A renormalized lower bound for a spin-½ chain with XIZ, ZIX, XX, XZ and ZX terms

Each site n ∈ ℤ has a spin ½, with Pauli matrices Xₙ, Yₙ, Zₙ, and

H = Σₙ [XₙZₙ₊₂ + ZₙXₙ₊₂ − 0.25 XₙXₙ₊₁ − 2 (XₙZₙ₊₁ + ZₙXₙ₊₁)].

Bound the ground-state energy per site, e, by consistent marginals that a matrix-product tensor compresses.

Bounds are rounded outwards (lower ones down, upper ones up). Gaps come from the printed numbers.

Turning every second spin by π about y makes the summand XₙZₙ₊₂ + ZₙXₙ₊₂ + 0.25 XₙXₙ₊₁ + 2 (XₙZₙ₊₁ + ZₙXₙ₊₁), and all below is in that frame. Take the matrix-product state with A(↑) = [[15, 2], [−2, 3]] and A(↓) = [[−6, 5], [−5, −1]]. On the entries 11, 12, 22 of a symmetric M, its transfer map M → ΣAMAᵀ is [[261, 0, 29], [0, 22, 1], [29, −2, 10]], with leading eigenvalue 264.31. Contracting with the left and right fixed points [[0.898, −0.0004], [−0.0004, 0.102]] and [[0.898, 0.0004], [0.0004, 0.102]] (shown rounded) gives ⟨XₙZₙ₊₂⟩ = −0.46035, ⟨ZₙXₙ₊₂⟩ = −0.46035, ⟨XₙXₙ₊₁⟩ = 0.34424, ⟨XₙZₙ₊₁⟩ = −0.57623 and ⟨ZₙXₙ₊₁⟩ = −0.57623, so e ≤ −3.1395. Bond dimension χ = 32 gives e ≤ −3.15176. The best product state found has −2.87760, which puts the correlation energy at about 0.27416. Gaps to −3.15176, in brackets below, are fractions of that.

Minimizing the energy over density matrices of a window whose left and right marginals agree gives e ≥ −3.386 on 3 sites (85%), −3.386 on 4 (85%), −3.203 on 5 (19%), −3.203 on 6 (19%) and −3.166 on 7 (5.2%), the last in 2 s.

Beyond six sites, keep only ω = (1⊗W⊗1)ρ(1⊗W⊗1)ᵀ, of side 4χ², where W sends the inner spins to the product of their matrices: ↑↑ → [[221, 36], [−36, 5]], ↑↓ → [[−100, 73], [−3, −13]], ↓↑ → [[−100, 3], [−73, −13]], ↓↓ → [[11, −35], [35, −24]], and so on. If R and L multiply in one more spin's matrix on the right and on the left, the next length's ω′ ⪰ 0 has tr_right ω′ = (1⊗R)ω(1⊗R)ᵀ and tr_left ω′ = (L⊗1)ω(L⊗1)ᵀ. The true state meets all these conditions whatever the tensor, so each entry below is a lower bound on e. A column ends when it stalls, closes the gap or grows costly.

sites | side of ρ | the tensor above | a χ = 3 tensor with energy −3.1471 | a χ = 4 tensor with energy −3.15163
8 | 256 | −3.168 (5.9%), 0.2 s | −3.166 (5.2%), 0.6 s | −3.166 (5.2%), 4 s
12 | 4096 | −3.165 (4.8%), 0.3 s | −3.162 (3.7%), 1 s | −3.1538 (0.74%), 17 s
16 | 65536 | −3.165 (4.8%), 0.4 s | −3.162 (3.7%), 3 s | −3.15262 (0.31%), 26 s
24 | 2²⁴ | not run | not run | −3.15254 (0.28%), 45 s

Compression leaves a gap of 0.00078 at best in this table, 18 times smaller than the 0.01424 of seven full sites. A random χ = 2 tensor gives −3.170 (6.7%) on 12 sites. Altogether −3.15254 ≤ e ≤ −3.15176. The lower bound comes from the table's entry for 24 sites and χ = 4, and the upper from the state with χ = 32, by separate certificates that are not printed.

uncertified mean, in the turned frame | optimum on 24 sites, χ = 4 | a trial state of large χ
XₙZₙ₊₂ | −0.4666 | −0.4664
ZₙXₙ₊₂ | −0.4666 | −0.4664
XₙXₙ₊₁ | 0.3364 | 0.3373
XₙZₙ₊₁ | −0.5759 | −0.5758
ZₙXₙ₊₁ | −0.5759 | −0.5758